Gap of a frustration-free condensate with 4 modes

N bosons with annihilators a, b, c, d have the Hamiltonian H/N, where H = B₁†B₁ + B₂†B₂ + B₃†B₃ + B₄†B₄ + B₅†B₅ and
B₁ = a² − 2ab
B₂ = a² − 4b²
B₃ = ac − ad
B₄ = ad − 2bd
B₅ = c² − cd
Bound the least nonzero level Δ as N → ∞.

All bounds are rounded outwards (lower ones down, upper ones up). The percentage width comes from the printed bounds.

H is a sum of positive terms hᵢⱼ, one for each pair of particles. On monomials in the creation operators it acts by differentiation, and is an integer matrix. It conserves n(c) + n(d). Two particles: H = [[4,−2,−8], [−4,4,0], [−8,0,32]] on a²,ab,b²; H = [[1,−1,0], [−1,2,−2], [0,−2,4]] on ac,ad,bd; H = [[2,−1], [−2,1]] on c²,cd; and H = 0 on any other pair. So a pair term has norm at most 34.143.

Upper bounds. A condensate φ on which every B vanishes has zero energy. Move one boson to an eigenvector of the weighted sum of ∇B∇Bᵀ/|φ|². That state is an eigenstate of H/N up to an error of order 1/√N, so each nonzero eigenvalue x is at least Δ. A search for condensates with low x gave these examples. By amplitudes a:b:c:d,
0:0:0:1 has [[2,−2,0,0], [−2,4,0,0], [0,0,1,0], [0,0,0,0]], x(x − 1)(x² − 6x + 4) = 0, so Δ ≤ 3 − √5 ≤ 0.7640.
2:1:0:0 has [[20,−40,0,0], [−40,80,0,0], [0,0,4,−4], [0,0,−4,4]]/5, x²(5x − 8)(x − 20) = 0, so Δ ≤ 8/5.
0:0:1:1 has [[1,−2,0,0], [−2,4,0,0], [0,0,1,−1], [0,0,−1,1]]/2, x²(x − 1)(2x − 5) = 0, so Δ ≤ 1.
2:1:6:6 has [[56,−112,0,0], [−112,224,0,0], [0,0,40,−40], [0,0,−40,40]]/77, x²(77x − 80)(11x − 40) = 0, so Δ ≤ 80/77.
2:1:1:1 has [[21,−42,0,0], [−42,84,0,0], [0,0,5,−5], [0,0,−5,5]]/7, x²(7x − 10)(x − 15) = 0, so Δ ≤ 10/7.
2:1:2:2 has [[24,−48,0,0], [−48,96,0,0], [0,0,8,−8], [0,0,−8,8]]/13, x²(13x − 16)(13x − 120) = 0, so Δ ≤ 16/13.

Lower bounds. H² sums products of pair terms that coincide (≥ 0), share one particle (T) or are disjoint (R ≥ 0). If T + tR ≥ κH for n particles and some fixed t, averaging over the n-subsets of N particles gives T + tR(n − 3)/(N − 3) ≥ κH(N − 2)/(n − 2). For large N the left side is at most H², so Δ ≥ κ/(n − 2). For n = 3, κ is the least generalized eigenvalue away from the zero mode. On the classes of connected states on which H acts:
a³,a²b,ab²,b³: H = [[12,−4,−8,0], [−12,12,−4,−24], [−24,−4,40,0], [0,−8,0,96]], T = [[120,−32,−112,96], [−96,264,−112,−1728], [−336,−112,672,0], [96,−576,0,6144]], 3κ³ − 270κ² + 5400κ − 28000 = 0, κ = 8.342
a²c,a²d,abc,abd,b²c,b²d: H = [[6,−2,−2,0,−8,0], [−2,8,0,−4,0,−8], [−4,0,5,−1,0,0], [0,−8,−1,10,0,−4], [−8,0,0,0,32,0], [0,−8,0,−2,0,40]], T = [[20,−22,−6,8,−16,16], [−22,58,8,−28,16,−80], [−12,16,8,−12,0,0], [16,−56,−12,88,0,−144], [−16,16,0,0,0,0], [16,−80,0,−72,0,544]], 71κ⁵ − 1784κ⁴ + 11917κ³ − 15892κ² − 20880κ + 27712 = 0, κ = −1.263
ac²,acd,ad²,bc²,bcd,bd²: H = [[4,−2,0,0,0,0], [−4,4,−2,0,−2,0], [0,−1,4,0,0,−4], [0,0,0,2,−1,0], [0,−2,0,−2,5,0], [0,0,−4,0,0,8]], T = [[14,−10,4,0,2,0], [−20,16,−10,4,−6,4], [4,−5,16,0,2,−24], [0,2,0,0,−4,0], [4,−6,4,−8,8,0], [0,2,−24,0,0,40]], 2κ⁵ − 19κ⁴ + 35κ³ + 87κ² − 203κ + 32 = 0, κ = −2.178
c³,c²d,cd²: H = [[6,−2,0], [−6,4,−2], [0,−2,2]], T = [[30,−14,4], [−42,20,−6], [12,−6,2]], κ² − 6κ + 1 = 0, κ = 3 − 2√2
That proves nothing.
For n = 4, t = 1, κ is the least generalized eigenvalue away from the zero mode. On the classes of connected states on which H acts:
a⁴,a³b,a²b²,ab³,b⁴: H = [[24,−6,−8,0,0], [−24,24,−8,−24,0], [−48,−12,52,−6,−48], [0,−24,−4,108,0], [0,0,−8,0,192]], T + R = [[576,−144,−272,192,384], [−576,1056,−288,−2256,384], [−1632,−432,2320,−720,−9984], [768,−2256,−480,8928,0], [384,96,−1664,0,30720]], κ = 21.02
the 8 states connected to a³c: κ = 2.308
the 9 states connected to a²c²: κ = 0.7053
the 8 states connected to ac³: 15κ⁷ − 622κ⁶ + 9953κ⁵ − 76252κ⁴ + 275702κ³ − 355056κ² − 110176κ + 174768 = 0, κ = −0.6573
c⁴,c³d,c²d²,cd³: H = [[12,−3,0,0], [−12,9,−4,0], [0,−6,6,−3], [0,0,−2,3]], T + R = [[144,−54,12,0], [−216,114,−48,12], [72,−72,48,−18], [0,12,−12,6]], (κ − 6)(κ² − 15κ + 6) = 0, κ = (15 − √201)/2
That proves nothing.

Lower bounds on Δ as n grows. Knabe's version uses only the n-particle gap ε and the pair term's norm, and the other columns are κ/(n − 2):
n | largest matrix | gap ε of H ≥ | Knabe (ε − 34.143)/(n − 2) | t = 0 | t = 1 | t = 100 | seconds
3 | 6 | 1.461 | none | fails (≈ −2.2) | fails (≈ −2.2) | fails (≈ −2.2) | 0.02
4 | 9 | 2.268 | none | fails (≈ −0.90) | fails (≈ −0.33) | 0.199 | 0.03
5 | 12 | 2.776 | none | fails (≈ −0.29) | 0.178 | 0.467 | 0.04
7 | 20 | 3.888 | none | 0.171 | 0.306 | 0.672 | 0.08
10 | 36 | 5.877 | none | 0.171 | 0.404 | 0.749 | 0.1
15 | 72 | 9.77 | none | 0.171 | 0.557 | 0.7615 | 0.3
25 | 182 | 17.65 | none | 0.171 | 0.690 | 0.7628 | 2

So 0.7628 ≤ Δ ≤ 0.7640, a width of 0.16% of the upper bound. A worst state (uncertified) at n = 25, t = 100 has mean composition 3:1:≈0:96%, against 0:0:0:100% for the best condensate above.